Electron capture from hydrogen (n = 1) into Al¹²⁺ (n = 9)

An electron in ℝ³ has H = −½Δ − 13/r_A − 1/r_B in atomic units, with A and B fixed R apart. In ξ = (r_A+r_B)/R and η = (r_B−r_A)/R, the level 9lσ of AlH¹³⁺ has axial angular momentum m = 0, no node in ξ and 8 nodes in η, and 10mσ has one more in η (the names are those of the united atom). How close do their energies E come for 15 ≤ R ≤ 25?

Bounds are rounded outwards (lower ones down, upper ones up). Percentages and the tables' bounds on the gap come from the printed numbers.

A's n = 9 parabolic state with n₁ = 0, n₂ = 8 has E ≈ −169/162 − 1/R − 108/(13R²) − 72.85/R³, and B's n = 1 state with n₂ = 0 has E ≈ −1/2 − 13/R. To order 1/R these uncertified curves meet at 12/(44/81) = 22.1, and with all their terms at 21.1. Their combinations have 8 + 0 = 8 or 9 nodes in η.

With E = −2p²/R², 2r_Ar_B(H−E) is the sum of X = −∂(ξ²−1)∂ + p²(ξ²−1) − 14Rξ on ξ > 1 and Y = −∂(1−η²)∂ + p²(1−η²) − 12Rη on |η| < 1. Both levels use X's lowest eigenvalue α, with Y's ninth or tenth β. Those never coincide, so 9lσ and 10mσ can't cross. As α + β grows with p and vanishes at a level, the level is above a trial energy exactly when α + β > 0 there. On Laguerre and Legendre series, X and Y are diagonal plus a sum of squares. Dropping the squares beyond a cut gives exact floors under α and β, and zeroing the coefficients beyond it gives ceilings.
At R = 20.875 and p = 15.655, 9lσ has α ≤ −270.74 and β ≤ 270.67, so α + β ≤ −0.07, and 10mσ has α ≥ −270.75 and β ≥ 270.78, so α + β ≥ 0.03. In Y, 245.1(1−η²) − 250.5η crests at η = −0.51 with the value 309.1, 38.4 above 9lσ's β ≈ 270.7, so the electron has to tunnel from B to A.

At 20.875, cuts at N Laguerre and L Legendre terms give:
N | L | 9lσ | 10mσ | apart by at least | time
2 | 17 | [−4.93, −1.09] | [−3.05, −0.91] | overlap | 20 ms
2 | 19 | [−2.34, −1.12] | [−2.14, −0.99] | overlap | 20 ms
2 | 21 | [−1.85, −1.12] | [−1.43, −1.06] | overlap | 20 ms
3 | 24 | [−1.154, −1.124] | [−1.126, −1.116] | overlap | 20 ms
3 | 27 | [−1.1267, −1.1254] | [−1.1254, −1.1241] | overlap | 20 ms
4 | 30 | [−1.12563, −1.12561] | [−1.12428, −1.12426] | 0.00133 | 20 ms

From 15 to 25 the two trade places. The last column has each one's probability (uncertified) of being on B's side of the crest in Y's potential.
R | 9lσ | 10mσ | gap ≤ | on B
15 | [−1.38, −1.37] | [−1.20, −1.19] | 0.19 | 0.96, 0.07
20.7 | [−1.1304, −1.1303] | [−1.1261, −1.1260] | 0.0044 | 0.97, 0.03
20.83 | [−1.1267, −1.1266] | [−1.1250, −1.1249] | 0.0018 | 0.79, 0.21
20.875 | [−1.125621, −1.125620] | [−1.124266, −1.124265] | 0.00136 | 0.48, 0.52
20.92 | [−1.1250, −1.1249] | [−1.1233, −1.1232] | 0.0018 | 0.18, 0.82
21 | [−1.1243, −1.1242] | [−1.1211, −1.1210] | 0.0033 | 0.04, 0.96
25 | [−1.104, −1.103] | [−1.022, −1.021] | 0.083 | <0.01, >0.99

A table says nothing between its rows, but the product RE falls as R grows, by the virial theorem. So on a stretch [x, y] the gap is at least (y × 10mσ's floor at y − x × 9lσ's ceiling at x)/y. For instance,
on [23.4, 25], (23.4×1.11 − 25×1.022)/25 ≥ 0.0169;
on [22.42, 23.4], (22.42×1.115 − 23.4×1.057)/23.4 ≥ 0.0113;
on [21.82, 22.42], (21.82×1.118 − 22.42×1.082)/22.42 ≥ 0.00608;
on [20.878, 20.89], (20.878×1.12556 − 20.89×1.12397)/20.89 ≥ 0.000943;
on [20.866, 20.878], (20.866×1.12579 − 20.878×1.12421)/20.878 ≥ 0.000932;
on [20.853, 20.866], (20.853×1.12607 − 20.866×1.12443)/20.866 ≥ 0.000938;
on [17, 18.68], (17×1.27 − 18.68×1.144)/18.68 ≥ 0.0117;
on [15, 17], (15×1.37 − 17×1.17)/17 ≥ 0.0388.
26 stretches prove a gap of at least 0.000800, 45 stretches (1.4 s) prove 0.00125, and 78 stretches (2.6 s) prove 0.00133. So the least gap is in [0.00133, 0.00136], which fixes it to 2.3%; its top end is 0.27% of hydrogen's n = 1 binding energy.

The slopes of the two series differ by 12/R² − 16.6/R³ − 219/R⁴ = 0.0245 at R = 20.9. With that, Landau–Zener theory (no bound) gives even odds of capture in one passage at the radial speed π(0.00136)²/(2 ln 2 × 0.0245) = 0.00017.